Carrying a lower bound's operators from one geometry to the next: one C=O bond of propynal with its C3–O bond stretched to 1.40 Å

Propynal (C₃H₂O, SMILES C#CC=O, with its heavy atoms numbered from the left), with its C3–O bond stretched from 1.20 to 1.40 Å. We keep 4 electrons in 4 localized RHF/cc-pVDZ orbitals, and freeze the other 24. Filled in the mean field: 1 = σ(C3–O), 2 = π(C3–O). Empty: 3 = π*(C3–O), 4 = σ*(C3–O).

Let a_p and b_p remove an up and a down electron from orbital p, and E_pq = a_p†a_q + b_p†b_q. Then H = Σ h_pq E_pq + ½ Σ (pq|rs) (E_pq E_rs − δ_qr E_ps) is defined by these rounded integrals, with h_pq = h_qp and (pq|rs) = (qp|rs) = (rs|pq). Any others are set to zero. That can drop small repulsion integrals, apart from their mean field, which we add to h. With that and the rounding, this H is only a model of the active space. Energies are in millihartree.
h11 = −2871, h22 = −2113, h33 = −1680, h44 = −1750, h14 = 233, h23 = 221
(11|11) = 805, (11|22) = 578, (11|33) = 529, (11|44) = 713, (22|22) = 553, (22|33) = 477, (22|44) = 548, (33|33) = 530, (33|44) = 534, (44|44) = 686
(12|12) = 58, (13|13) = 23, (14|14) = 187, (23|23) = 148, (24|24) = 29, (34|34) = 38
(11|14) = −68, (11|23) = −58, (22|14) = −87, (22|23) = −106, (33|14) = 20, (33|23) = 17, (44|14) = −51, (44|23) = −45
(12|24) = −8, (12|34) = 40, (13|24) = 25, (13|34) = 10, (14|23) = 129, (24|34) = 2

E₀ is the lowest energy of this finite-basis H for 4 electrons with total spin 0. ⟨H⟩ is linear in the moments γ_pq = ⟨E_pq⟩ and Γ(pq|rs) = ⟨E_pq E_rs⟩ − δ_qr γ_ps, the spin-free one- and two-electron reduced density matrices (RDMs). As H is real, we can take the state to be real, with γ_pq = γ_qp and Γ(pq|rs) = Γ(rs|pq) = Γ(qp|sr). Minimizing ⟨H⟩ over all values of the moments that meet a chosen set of necessary conditions is a semidefinite program, and gives a lower bound (the variational 2-RDM method, or bootstrap).

Our operators are the excitations E_pq, the triplet excitations M_pq = √6 b_p†a_q, the singlet pairs S_pq = b_q a_p + b_p a_q, the triplet pairs T_pq = √6 a_q a_p, the hole pairs S† and T†, and c_p = √2 a_p and c†. The square roots only clear fractions. Averaging a state over all directions of its spin leaves γ and Γ unchanged, so we always do so, for trial states too. Then γ and Γ determine the averages of our operators' products. Normal ordering gives
⟨E_pq†E_rs⟩ = δ_pr γ_qs + Γ(qp|rs)
⟨M_pq†M_rs⟩ = 3δ_pr γ_qs − Γ(qp|rs) − 2Γ(qs|rp)
⟨S_pq†S_rs⟩ = Γ(pr|qs) + Γ(ps|qr)
For holes, add 2δ_pq w_rs + 2δ_rs w_pq − δ_ps w_rq − δ_rq w_ps to each Γ(pq|rs), where w = δ − γ.

The N-representability conditions that we impose are:
- Sum rules, two for the number of electrons and one for the total spin: Σ γ_pp = 4, Σ_r Γ(pq|rr) = 3γ_pq and Σ_r Γ(pr|rq) = 0.
- Box bounds: 0 ≤ γ_pp ≤ 2, 0 ≤ Γ(pp|qq) ≤ 4, and any other γ is within ±1 and Γ within ±2.
- ⟨A†A⟩ ≥ 0 for each single operator A above.
- The square O†O has ⟨O†O⟩ ≥ 0 for every real combination O of the operators in a chosen basis, so that their moment matrix ⟨A†B⟩ is positive semidefinite. It has a block for each type of operator, and the constant 1 counts as type E. Complete blocks give the P (S, T), Q (S†, T†) and G (E, M) conditions.

This H is small enough to diagonalize, so we do that first. To make a trial state, we take the main kets of the exact lowest state, and optimize and round their amplitudes. This trial state, which we don't normalize, gives an upper bound. In its kets, pq creates the singlet pair a_p†b_q† + a_q†b_p†, and pp creates a_p†b_p†.
ψ = 200|11 22⟩ − 39|11 33⟩ − 16|22 44⟩ + 14|11 23⟩ − 8|14 23⟩ + 6|12 34⟩ + 5|33 44⟩ − 4|11 44⟩ + 3|14 33⟩ − 2|14 22⟩
Its energy is U ≈ −6487.032, and its correlation energy, counted from its first ket, is 73. The orbitals hold 1.97, 1.90, 0.10 and 0.03 electrons. By the gap we mean U minus the lower bound, and by a gain or loss a rise or fall of the lower bound. We also solve with complete blocks beforehand, and use that bound and E₀ to judge our progress and decide when to stop.

We start with an empty basis. The bound is then −10226.

At each step we look for single operators or small groups that would rule out the current minimizer, and shortlist them, mainly by cheap estimates that use ψ. We try each candidate by solving again, and keep the one that raises the bound most per operator. Those that we show or work through are picked afterwards: the winner, and a sample that favours large gains and violations. Choices are made before rounding, and ties or very near ties are broken arbitrarily. Gains, losses and computed bounds follow from the rounded gaps, so a very small gain or loss shows as zero. Moments, matrix entries, weights and other diagnostics are each rounded from unrounded values, so they can disagree in the last digits, or show as zero when small. Numbers are computed in floating point unless they are called proved. Proved bounds are rounded outwards, and the windows between them come from the printed numbers, as do percentages. By the minimizer we mean the optimal moments, taken near their analytic centre if they aren't unique.

The dual solution is a certificate: it writes ⟨H⟩ as the bound plus nonnegative terms, such as weighted squares. A term's slack is its value in ψ, so the slacks add up to the gap and show where the bound, or ψ, falls short. In a tight certificate, an operator's square can therefore have a large weight only if the operator nearly annihilates ψ. A certificate's split into squares isn't unique, so squares that we quote in different places can come from different splits.

Step 1. The gap is 3739. We try 22 candidates, and show 11.
Terms with most slack, taking at most one from each block: 258(2 + Γ(14|32)) has 530; 258(2 + Γ(14|23)) has 463; 195(2 + Γ(14|33)) has 386.
(a) The minimizer has Γ(14|32) = −2 (0.05 in ψ; coefficient 258 in ⟨H⟩, counting every term with this moment), Γ(12|34) = −2 (−0.05 in ψ; coefficient 80 in ⟨H⟩), γ11 = 2, γ44 = 0, Γ(11|22) = 4, Γ(12|21) = −2, Γ(33|44) = 0 and Γ(34|43) = 0. For O = M21 − M34,
⟨O†O⟩ = [3γ11 − 2Γ(11|22) − Γ(12|21)] + [3γ44 − 2Γ(33|44) − Γ(34|43)] + 2[Γ(12|34) + 2Γ(14|32)] = 0.00 + 0.00 − 12.00 = −12.00, against 0.4 in ψ.
Adding M21 and M34 would constrain Γ(14|32) and Γ(12|34), whose box-bound terms have slack 530 + 156 = 686. They gain 578.
(b) The minimizer has Γ(11|33) = 0, Γ(13|31) = 0, Γ(22|44) = 0 and Γ(24|42) = 0. For O = S13 + S24,
⟨O†O⟩ = [Γ(11|33) + Γ(13|31)] + [Γ(22|44) + Γ(24|42)] + 2[Γ(12|34) + Γ(14|32)] = 0.00 + 0.00 − 8.00 = −8.00, against 0.10 in ψ.
Adding S13 and S24 would constrain Γ(14|32) and Γ(12|34), whose box-bound terms have slack 530 + 156 = 686. They gain 320.
(c) The minimizer has Γ(23|33) = −2 (−0.03 in ψ; coefficient 34 in ⟨H⟩) and Γ(14|33) = −2 (−0.02 in ψ; coefficient 40 in ⟨H⟩). For A = E33, B = E14, C = E23 and D = E32,
⟨A†A⟩ = γ33 + Γ(33|33) = 0
⟨A†B⟩ = Γ(14|33) = −2, ⟨B†B⟩ = γ44 + Γ(14|41) = 0
⟨A†C⟩ = Γ(23|33) = −2, ⟨B†C⟩ = Γ(14|32) = −2, ⟨C†C⟩ = γ33 + Γ(23|32) = 0
⟨A†D⟩ = γ23 + Γ(23|33) = −3, ⟨B†D⟩ = Γ(14|23) = −2, ⟨C†D⟩ = Γ(23|23) = −2, ⟨D†D⟩ = γ22 + Γ(23|32) = 2
So O = A + 0.9B + 0.9C + 0.8D has ⟨O†O⟩ = −20, against 0.8 in ψ.
Adding E14, E23, E32 and E33 would constrain Γ(14|32), Γ(14|23), Γ(14|33), Γ(23|33) and 2 more, whose box-bound terms have slack 530 + 463 + 386 + 292 + 345 = 2016. They gain 2014.
Gains from other candidates: M14 and M23 → 240; M21, M24 and M34 → 764; M21, M24 and M43 → 302; M22 and M23 → 300; M22, M23, M33 and M44 → 598; M24 and M31 → 327; S12† and S34† → 198; S13† and S24† → 320.
We keep E14, E23, E32 and E33.

In tables, O combines the new operators, and perhaps some already in the basis, so that its square has a negative average at the minimizer.

Steps 2 to 17, showing only what we keep:
step | gap | add | O | ⟨O†O⟩ | in ψ | gain
2 | 1725 | E41 | E14 + 0.6 E41 | −1.7 | 0.56 | 350
3 | 1375 | E22 | E14 − 0.6 E22 + 0.5 E41 | −2.0 | 1.8 | 150
4 | 1225 | E44 | E14 + E44 | −3.9 | 0.08 | 155
5 | 1070 | M13, M24 | M13 − M24 | −12 | 0.1 | 238
6 | 832 | M42 | M24 − 0.6 M42 | −5.0 | 1.9 | 120
7 | 712 | M12, M43 | M24 + 0.8 M12 − 0.8 M43 | −21 | 0.3 | 269
8 | 443 | M34 | M13 − M34 | −12 | 0.1 | 161
9 | 281.6 | M21 | M12 − M21 | −11 | 0.3 | 132.9
10 | 148.7 | M31 | M13 − 0.7 M31 | −5.5 | 2.8 | 54.5
11 | 94.2 | M14, M23, M32 | M23 − 0.6 M14 − 0.3 M32 | −1.9 | 0.09 | 51.1
12 | 43.1 | M41 | M14 − 0.2 M41 − 0.1 M32 | −0.24 | 0.11 | 13.7
13 | 29.40 | E12, E21, E34 | E34 + 0.7 E12 + 0.6 E21 | −0.32 | 0.020 | 14.44
14 | 14.96 | M33 | M33 − 0.7 M14 − 0.5 M23 | −0.23 | 0.077 | 3.22
15 | 11.74 | E43 | E12 + E34 + 0.7 E43 + 0.6 E21 | −0.069 | 0.020 | 1.96
16 | 9.78 | 1 | E33 + 0.95 E22 − 1.9 | −0.023 | 0.0018 | 0.96
17 | 8.82 | E13, E24, E42 | E24 + 0.7 E13 + 0.1 E42 | −0.026 | 0.017 | 3.12

With 28 operators added, the gap is 5.70. We stop here to keep the program small. The gap misses our target of 4.16 by a factor of about 1.37, so we loosen our targets for the later geometries by that factor. We try removing each operator in turn, but drop none.

The sum-of-squares certificate for the conditions that we chose, rounded to rational numbers and verified in exact arithmetic, proves E₀ ≥ −6492.74. These are some of its main squares:
weight | operator | slack
459 | E14 + 0.35 E23 + 0.17 E32 + 0.13 E41 + … | 0.9
134 | E22 + 0.95 E33 − 0.18 E23 − 1.97 + … | 0.2
112 | E23 + 0.21 E32 + 0.17 E33 − 0.15 + … | 0.5
40 | M23 − 0.56 M33 − 0.17 M32 + … | 0.4
To see why E14 and E32 go together, note that E14|14 23⟩ = 2 E32|11 22⟩ and E14|12 34⟩ = −E32|11 22⟩. In ψ, |14 23⟩, |12 34⟩ and |11 22⟩ have amplitudes −8, 6 and 200, so they cancel in E14 + 0.11 E32. Its square averages to 0.015 in ψ, against 0.037 for E14 alone.
The sum E22 + E33 counts the electrons in π(C3–O) and π*(C3–O) together, and that number fluctuates much less than its parts: its variance is 0.0015 in ψ, against 0.16 for E22 alone.
Note that E23|11 33⟩ = E32|11 22⟩. These kets have amplitudes −39 and 200 in ψ, so they cancel in E23 + 0.2 E32. Its square averages to 0.043 in ψ, against 0.11 for E23 alone.

With the trial state, we have proved −6492.74 ≤ E₀ ≤ −6487.03, a window of 5.71, or 7.8% of ψ's correlation energy. Our earlier diagonalization gave E₀ ≈ −6487.28, so the lower bound is off by 5.46 and the upper by 0.25.

The next geometry: 4 electrons in 4 orbitals of propynal with its C3–O bond stretched to 2.05 Å. The orbitals are now 1 = σ(C3–O), 2 = p(O), 3 = p(C3), 4 = σ*(C3–O). We number each geometry's orbitals to match the last as well as we can, by their names, integrals and mean-field density, and carry each operator over by those numbers. H now has these integrals:
h11 = −1836, h22 = −1923, h33 = −1299, h44 = −1852, h14 = 184, h23 = 51
(11|11) = 589, (11|22) = 360, (11|33) = 492, (11|44) = 435, (22|22) = 763, (22|33) = 250, (22|44) = 655, (33|33) = 573, (33|44) = 312, (44|44) = 704
(12|12) = 9, (13|13) = 57, (14|14) = 107, (23|23) = 13, (24|24) = 34, (34|34) = 12
(11|14) = 82, (11|23) = 14, (22|14) = −140, (22|23) = −69, (33|14) = 107, (33|23) = 32, (44|14) = −120, (44|23) = −48
(12|13) = 10, (12|24) = −14, (12|34) = 6, (13|24) = 2, (13|34) = 24, (14|23) = 30, (24|34) = −4

As before, we first diagonalize H, solve with complete blocks, and make a trial state:
ψ = 50|11 22⟩ + 18|11 23⟩ − 16|14 23⟩ − 6|11 44⟩ − 6|13 24⟩ − 6|14 22⟩ − 5|22 44⟩ − 4|22 33⟩ − 2|11 33⟩ − 2|23 44⟩
Its energy is U ≈ −4795.846, and its correlation energy, counted from its first ket, is 52. The orbitals hold 1.77, 1.63, 0.36 and 0.24 electrons.

With the same 28 operators, the bound is −4838.5 and the gap is 42.7. This is what removing some of them would lose, for the last H and for this one:
operator | loss before | loss now
1 | 2.72 | 588
E13 | 1.35 | 7.4
E32 | 69.7 | 5.9
E34 | 2.79 | 1.3
E41 | 36.2 | 75.3
E43 | 3.23 | 8.4
M12 | 0.33 | 2.5
M24 | 2.22 | 5.7
M32 | 16.86 | 2.3
M43 | 0.94 | 5.4

If a square averages to −v at the minimizer, forcing it up to zero should raise the bound by about kv²/2, where k is its stiffness. A new operator often gains more than that, since it allows other squares too. One extra solve gives the stiffness of every square: 1/k = gᵀ(∇²Φ)⁻¹g, where g is the gradient of that average with respect to the independent moments, and Φ = −μ Σ log det is the interior-point solver's barrier, summed over the blocks and scalar inequalities, at the central path's point with μ = gap/200. These estimates can be a poor guide, so we leave them out at steps where box bounds account for much of the gap.

Step 1. The gap is 42.7. We try 22 candidates, and show 10.
Terms with most slack: the square of E22 + 0.94 E44 − 0.78 E14 − 2.07 + … with weight 208 has 11; the square of M13 − 0.47 M34 − 0.41 M31 − 0.37 M43 + … with weight 22 has 10.
(a) The minimizer has Γ(13|13) = −0.45 (−0.10 in ψ; coefficient 57 in ⟨H⟩), Γ(13|31) = −0.45 (−0.34 in ψ; coefficient 57 in ⟨H⟩), γ11 = 1.65, γ14 = −0.35, γ33 = 0.47, γ44 = 0.45, Γ(13|34) = −0.09, Γ(13|43) = −0.04 and Γ(34|43) = 0.01. For O = E13 + 0.4 E31 + 0.4 E34,
⟨O†O⟩ = [γ33 + Γ(13|31)] + 0.16[γ11 + Γ(13|31)] + 0.16[γ44 + Γ(34|43)] + 0.8Γ(13|13) + 0.8Γ(13|43) + 0.32[γ14 + Γ(13|34)] = 0.02 + 0.19 + 0.07 − 0.36 − 0.03 − 0.14 = −0.25, against 0.12 in ψ.
Adding E31 would give the enlarged matrix the lowest eigenvalue −0.24, whose eigenvector's square has stiffness 890, which suggests a gain of 26. It gains 14.9.
(b) The minimizer has Γ(24|43) = −0.11 (−0.02 in ψ; coefficient −8 in ⟨H⟩) and Γ(23|33) = −0.11 (−0.02 in ψ; coefficient 64 in ⟨H⟩). For A = M23, B = M44, C = M33 and D = M41,
⟨A†A⟩ = 3γ33 − 2Γ(22|33) − Γ(23|32) = 0.10
⟨A†B⟩ = −Γ(23|44) − 2Γ(24|43) = 0.20, ⟨B†B⟩ = 3γ44 − 3Γ(44|44) = 0.93
⟨A†C⟩ = −3Γ(23|33) = 0.33, ⟨B†C⟩ = −Γ(33|44) − 2Γ(34|43) = −0.43, ⟨C†C⟩ = 3γ33 − 3Γ(33|33) = 1.42
⟨A†D⟩ = −2Γ(13|24) − Γ(14|23) = 0.38, ⟨B†D⟩ = 3γ14 − 3Γ(14|44) = −1.33, ⟨C†D⟩ = −2Γ(13|34) − Γ(14|33) = 0.35, ⟨D†D⟩ = 3γ11 − 2Γ(11|44) − Γ(14|41) = 4.09
So O = A − 0.6B − 0.3C − 0.2D has ⟨O†O⟩ = −0.30, against 0.072 in ψ.
Adding M44 would give eigenvalue −0.25 and stiffness 130, so we expect 4.1. It gains 4.9.
Gains from other candidates: M11 → 4.0; S11, S14 and S33 → 12.7; S13 and S34 → 0.6; S33 and S44 → 1.5; S11†, S33† and S44† → 9.5; S13† and S24† → 0.9; S22† and S44† → 3.6; T14 and T23 → 1.7.
We keep E31, which moves an electron from σ(C3–O) to p(C3). The new certificate has E31 in the square of E13 + 0.36 E31 + 0.32 E34 + 0.28 E21 + …, with weight 66, and its cross terms with E31 supply 48 of the coefficient 57 of Γ(13|13) in ⟨H⟩.

With 1 operator added, the gap is 27.75. We stop here, because the gap meets our loosened target of 30.4, though it misses the original one of 22.18. Complete blocks would leave 13.94. We try removing each operator in turn, but drop none.

The sum-of-squares certificate for the conditions that we chose, rounded to rational numbers and verified in exact arithmetic, proves E₀ ≥ −4823.60. These are some of its main squares:
weight | operator | slack
270 | E22 + 0.79 E44 − 0.66 E14 − 2.01 + … | 7.3
68 | E13 + 0.35 E31 + 0.28 E34 + 0.25 E21 + … | 3.0
27 | E33 + 0.84 E14 − 0.81 E44 + 0.23 E41 + … | 2.4
19 | E12 − 0.7 E24 + 0.58 E43 − 0.55 E42 + … | 1.8

With the trial state, we have proved −4823.60 ≤ E₀ ≤ −4795.84, a window of 27.76, or 53% of ψ's correlation energy. Our earlier diagonalization gave E₀ ≈ −4797.57, so the lower bound is off by 26.03 and the upper by 1.73.

The next geometry: two empty orbitals and two lone pairs of propynal with its C3–O bond stretched to 3.00 Å. The orbitals are now 1 = sp(C3), 2 = pz(O), 3 = pz(C3), 4 = p(O). H now has these integrals:
h11 = −1477, h22 = −1748, h33 = −1159, h44 = −1757, h14 = −48, h23 = 3
(11|11) = 606, (11|22) = 207, (11|33) = 516, (11|44) = 225, (22|22) = 801, (22|33) = 168, (22|44) = 716, (33|33) = 580, (33|44) = 181, (44|44) = 790
(13|13) = 64, (14|14) = 13, (24|24) = 40
(11|14) = −50, (11|23) = 3, (22|14) = 51, (22|23) = −9, (33|14) = −45, (33|23) = 3, (44|14) = 56, (44|23) = −7
(12|24) = 4, (13|34) = −8

As before, we first diagonalize H, solve with complete blocks, and make a trial state:
ψ = 20|11 22⟩ − 16|11 44⟩ − 3|22 33⟩ + 2|33 44⟩
Its energy is U ≈ −4256.121, and its correlation energy, counted from its first ket, is 41. The orbitals hold 1.96, 1.22, 0.04 and 0.78 electrons.

With the same 29 operators, the bound is −4285.63 and the gap is 29.51. This is what removing some of them would lose, for the last H and for this one:
operator | loss before | loss now
E12 | 4.6 | 0.25
E13 | 17.6 | 43.7
E22 | 514 | 821
E24 | 2.7 | 0.5
E44 | 1055 | 1214
M12 | 4.8 | 3.6
M21 | 1.30 | 0.6
M31 | 1.62 | 0.09
M42 | 6.9 | 54.8
M43 | 3.2 | 2.1

Step 1. The gap is 29.51. We try 22 candidates, and show 8.
Terms with most slack: the square of E22 + 0.98 E44 + 0.17 E14 − 2.15 + … with weight 485 has 15.
(a) The minimizer has Γ(22|22) = 0.38 (1.22 in ψ), Γ(44|44) = 0.15 (0.78 in ψ), γ22 = 1.16, γ44 = 0.92 and Γ(24|24) = −0.57. For O = S22† + 0.8 S44†,
⟨O†O⟩ = [4 − 4γ22 + 2Γ(22|22)] + 0.64[4 − 4γ44 + 2Γ(44|44)] + 3.2Γ(24|24) = 0.12 + 0.40 − 1.82 = −1.30, against less than 0.01 in ψ.
Adding S22† and S44† would give eigenvalue −0.78 and stiffness 52, so we expect 16. They gain 8.30.
(b) The minimizer has Γ(11|11) = 0.69 (1.96 in ψ), γ11 = 1.34, Γ(12|12) = −0.14 and Γ(14|14) = −0.30. For O = S22† + 0.9 S44† + 0.7 S11†,
⟨O†O⟩ = [4 − 4γ22 + 2Γ(22|22)] + 0.81[4 − 4γ44 + 2Γ(44|44)] + 0.49[4 − 4γ11 + 2Γ(11|11)] + 3.6Γ(24|24) + 2.8Γ(12|12) + 2.52Γ(14|14) = 0.12 + 0.50 + 0.01 − 2.05 − 0.39 − 0.76 = −2.57, against 0.06 in ψ.
Adding S11†, S22† and S44† would give eigenvalue −1.1 and stiffness 14, so we expect 8.5. They gain 9.28.
Gains from other candidates: M11 and M22 → 0.12; M22 → 0.03; M44 → 0.11; S22 and S44 → 3.80; S23 and S33 → 0.98; S11† and S44† → 0.87.
We keep S22† and S44†. Note that S22†|11 44⟩ = S44†|11 22⟩. These kets have amplitudes −16 and 20 in ψ, so they cancel in S22† + 0.8 S44†. Its square averages to 0.001 in ψ, against 1.6 for S22† alone. The new certificate has S44† in the square of S22† + 0.82 S44†, with weight 11, and its cross terms with S44† supply 36 of the coefficient 40 of Γ(24|24) in ⟨H⟩.

Step 2. The gap is 21.21. We try 17 candidates, and show 9.
Terms with most slack: the square of E22 + 0.99 E44 + 0.2 E14 − 2.12 + … with weight 451 has 9.
(a) The minimizer has Γ(13|13) = −0.46 (−0.28 in ψ; coefficient 64 in ⟨H⟩), Γ(11|11) = 1.29 (1.96 in ψ) and Γ(33|33) = 0 (0.04 in ψ). For O = S33 + 0.3 S11,
⟨O†O⟩ = 2Γ(33|33) + 0.18Γ(11|11) + 1.2Γ(13|13) = 0.00 + 0.23 − 0.55 = −0.32, against 0.10 in ψ.
Adding S11 and S33 would give eigenvalue −0.30 and stiffness 130, so we expect 5.9. They gain 8.38.
(b) The minimizer has Γ(22|22) = 0.67 (1.22 in ψ) and γ44 = 0.96 (0.78 in ψ). For A = S22†, B = S44† and C = S14†,
⟨A†A⟩ = 4 − 4γ22 + 2Γ(22|22) = 0.79
⟨A†B⟩ = 2Γ(24|24) = −0.96, ⟨B†B⟩ = 4 − 4γ44 + 2Γ(44|44) = 1.17
⟨A†C⟩ = 2Γ(12|42) = −0.38, ⟨B†C⟩ = −2γ14 + 2Γ(14|44) = −0.28, ⟨C†C⟩ = 2 − γ11 − γ44 + Γ(11|44) + Γ(14|41) = 0.57
So O = A + 0.8B + 0.7C has ⟨O†O⟩ = −0.56, against 0.014 in ψ.
Adding S14† would give eigenvalue −0.26 and stiffness 110, so we expect 3.7. It gains 1.65.
Gains from other candidates: M11 → 0.16; M11 and M44 → 0.24; M22 → 0.17; M44 → 0.01; S23 and S33 → 0.10; S11† → 0.98; S11† and S33† → 3.94.
We keep S11 and S33. Note that S33|22 33⟩ = S11|11 22⟩. These kets have amplitudes −3 and 20 in ψ, so they cancel in S33 + 0.15 S11. Its square averages to 0.0010 in ψ, against 0.078 for S33 alone. The new certificate has S11 in the square of S33 + 0.16 S11, with weight 61, and its cross terms with S11 supply 40 of the coefficient 64 of Γ(13|13) in ⟨H⟩.

Step 3. The gap is 12.83. We try 15 candidates, and show 7.
(a) The minimizer has Γ(22|22) = 0.76 (1.22 in ψ) and γ44 = 0.94 (0.78 in ψ). For A = S22†, B = S44† and C = S14†,
⟨A†A⟩ = 4 − 4γ22 + 2Γ(22|22) = 0.93
⟨A†B⟩ = 2Γ(24|24) = −1.12, ⟨B†B⟩ = 4 − 4γ44 + 2Γ(44|44) = 1.35
⟨A†C⟩ = 2Γ(12|42) = −0.32, ⟨B†C⟩ = −2γ14 + 2Γ(14|44) = −0.25, ⟨C†C⟩ = 2 − γ11 − γ44 + Γ(11|44) + Γ(14|41) = 0.55
So O = A + 0.8B + 0.7C has ⟨O†O⟩ = −0.46, against 0.014 in ψ.
Adding S14† would give eigenvalue −0.22 and stiffness 78, so we expect 1.9. It gains 1.38.
(b) The minimizer has Γ(22|23) = 0.18 (0.00 in ψ; coefficient −18 in ⟨H⟩) and Γ(22|33) = 0.21 (0.05 in ψ). For A = M23, B = M14 and C = M22,
⟨A†A⟩ = 3γ33 − 2Γ(22|33) − Γ(23|32) = 0.13
⟨A†B⟩ = −2Γ(12|34) − Γ(14|32) = −0.01, ⟨B†B⟩ = 3γ44 − 2Γ(11|44) − Γ(14|41) = 0.21
⟨A†C⟩ = 3γ23 − 3Γ(22|23) = −0.46, ⟨B†C⟩ = −2Γ(12|24) − Γ(14|22) = 0.35, ⟨C†C⟩ = 3γ22 − 3Γ(22|22) = 1.17
So O = A − 0.5B + 0.5C has ⟨O†O⟩ = −0.15, against 0.045 in ψ.
Adding M22 would give eigenvalue −0.12 and stiffness 7.0, so we expect 0.05. It gains 0.13.
Gains from other candidates: M11 → 0.10; M44 → 0.09; S14 → 0.52; S11† → 0.85; T14† and T23† → 0.03.
We keep S14†, which puts a singlet pair into sp(C3) and p(O). Since S14† puts an electron into the nearly full sp(C3), it nearly annihilates ψ, and its square averages to only 0.027 there. The new certificate has S14† in the square of S22† + 0.84 S44† + 0.17 S14†, with weight 12, and its cross terms with S14† supply 7.8 of the coefficient 8 of Γ(12|42) in ⟨H⟩.

Step 4. The gap is 11.45. We try 15 candidates, and show 7.
Slack in each block or other part of the certificate, leaving out any that rounds to zero: single operators 1.2, E 8.0, M 1.9, S 0.3, S† 0.1.
add | lowest eigenvector of the enlarged matrix | eigenvalue −v | eigenvector's square in ψ | k | kv²/2 | gain
M22 | 0.6 M23 + 0.6 M22 − 0.5 M14 + 0.08 M32 + … | −0.26 | 0.055 | 2.6 | 0.09 | 0.15
M44 | 0.7 M23 − 0.5 M33 − 0.4 M44 − 0.3 M14 + … | −0.15 | 0.063 | 8.1 | 0.09 | 0.12
S14 | S33 − 0.2 S14 + 0.2 S11 | −0.038 | 0.039 | 310 | 0.22 | 0.57
S14, S23 | 0.9 S33 + 0.4 S23 − 0.2 S14 + 0.2 S11 | −0.11 | 0.037 | 38 | 0.23 | 0.93
S22, S23, S44 | 0.7 S33 + 0.5 S23 − 0.3 S44 − 0.3 S22 + … | −0.13 | 0.016 | 7.3 | 0.06 | 0.19
S11† | 0.8 S11† + 0.5 S44† + 0.4 S22† − 0.1 S14† | −0.34 | 0.083 | 3.3 | 0.19 | 1.86
S23† | 0.8 S22† + 0.6 S44† − 0.2 S23† + 0.1 S14† | −0.045 | 0.037 | 100 | 0.10 | 0.23
We keep S11†, which puts a singlet pair into sp(C3). Since S11† puts an electron into the nearly full sp(C3), it nearly annihilates ψ, and its square averages to only 0.078 there. The new certificate has S11† in the square of S11† − 0.19 S14† + 0.08 S44† + …, with weight 23, and its cross terms with S11† supply 7.4 of the coefficient 13 of Γ(14|14) in ⟨H⟩.

Step 5. The gap is 9.59. We try 18 candidates, and show 9.
Terms with most slack: the square of E22 + 0.99 E44 + 0.2 E14 − 2.09 + … with weight 421 has 5.0; the square of S11† − 0.18 S14† + 0.1 S44† + … with weight 23 has 2.2.
add | eigenvector | −v | in ψ | k | kv²/2 | gain
M11, M44 | 0.5 M44 + 0.5 M14 − 0.5 M23 + 0.4 M11 + … | −0.41 | 0.034 | 4.1 | 0.34 | 0.41
M22 | 0.6 M22 − 0.6 M14 + 0.5 M23 + 0.2 M33 + … | −0.50 | 0.064 | 2.9 | 0.36 | 0.34
M44 | 0.7 M23 − 0.5 M14 − 0.4 M44 − 0.3 M33 + … | −0.23 | 0.041 | 6.6 | 0.17 | 0.22
S13, S34 | 0.9 S13 − 0.4 S34 | −0.027 | 0.0016 | 410 | 0.15 | 0.44
S14 | S33 + 0.2 S11 − 0.1 S14 | −0.020 | 0.031 | 690 | 0.14 | 0.38
S12†, S24†, S34† | 0.8 S24† + 0.6 S12† + 0.2 S34† | −0.24 | 0.040 | 13 | 0.37 | 0.26
S33† | S11† − 0.2 S14† + 0.2 S33† − 0.06 S22† + … | −0.094 | 0.015 | 440 | 1.9 | 1.38
T14, T23 | T23 − 0.09 T14 | −0.014 | 0.10 | 64 | 0.01 | 0.03
T14†, T23† | T14† − 0.09 T23† | −0.014 | 0.10 | 64 | 0.01 | 0.03
We keep S33†, which puts a singlet pair into pz(C3). Note that S11†|22 33⟩ = S33†|11 22⟩. These kets have amplitudes −3 and 20 in ψ, so they cancel in S11† + 0.15 S33†. Its square averages to 0.0010 in ψ, against 0.078 for S11† alone. The new certificate has S33† in the square of S11† − 0.16 S14† + 0.13 S33† + 0.07 S44† + …, with weight 21, and its cross terms with S33† supply 11 of the coefficient 64 of Γ(13|13) in ⟨H⟩.

With 7 operators added, the gap is 8.21. We stop here, because the gap meets our loosened target of 8.67, though it misses the original one of 6.33. Complete blocks would leave 3.81. We try removing each operator in turn, and drop E21, M21, M24, M31, M32 and M41, which add little. The gap is then 8.45.

The sum-of-squares certificate for the conditions that we chose, rounded to rational numbers and verified in exact arithmetic, proves E₀ ≥ −4264.57. These are some of its main squares:
weight | operator | slack
428 | E22 + 0.99 E44 + 0.19 E14 − 2.1 + … | 6.0
79 | E13 + 0.16 E31 − 0.12 E43 − 0.06 E34 + … | 0.4
45 | S33 + 0.15 S11 | 0.04
12 | S22† + 0.8 S44† + 0.14 S14† + … | 0.02

With the trial state, we have proved −4264.57 ≤ E₀ ≤ −4256.12, a window of 8.45, or 21% of ψ's correlation energy. Our earlier diagonalization gave E₀ ≈ −4256.66, so the lower bound is off by 7.91 and the upper by 0.54.

Here is a summary, with the gap that each H has if we give it the final basis, or complete blocks:
C3–O in Å | gap at first | added | dropped | kept | gap then | with the final basis | with complete blocks
1.4 | 3739 | 28 | 0 | 28 | 5.70 | 18.05 | 2.448
2.05 | 42.7 | 1 | 0 | 29 | 27.75 | 29.00 | 13.94
3 | 29.51 | 7 | 6 | 30 | 8.45 | 8.45 | 3.81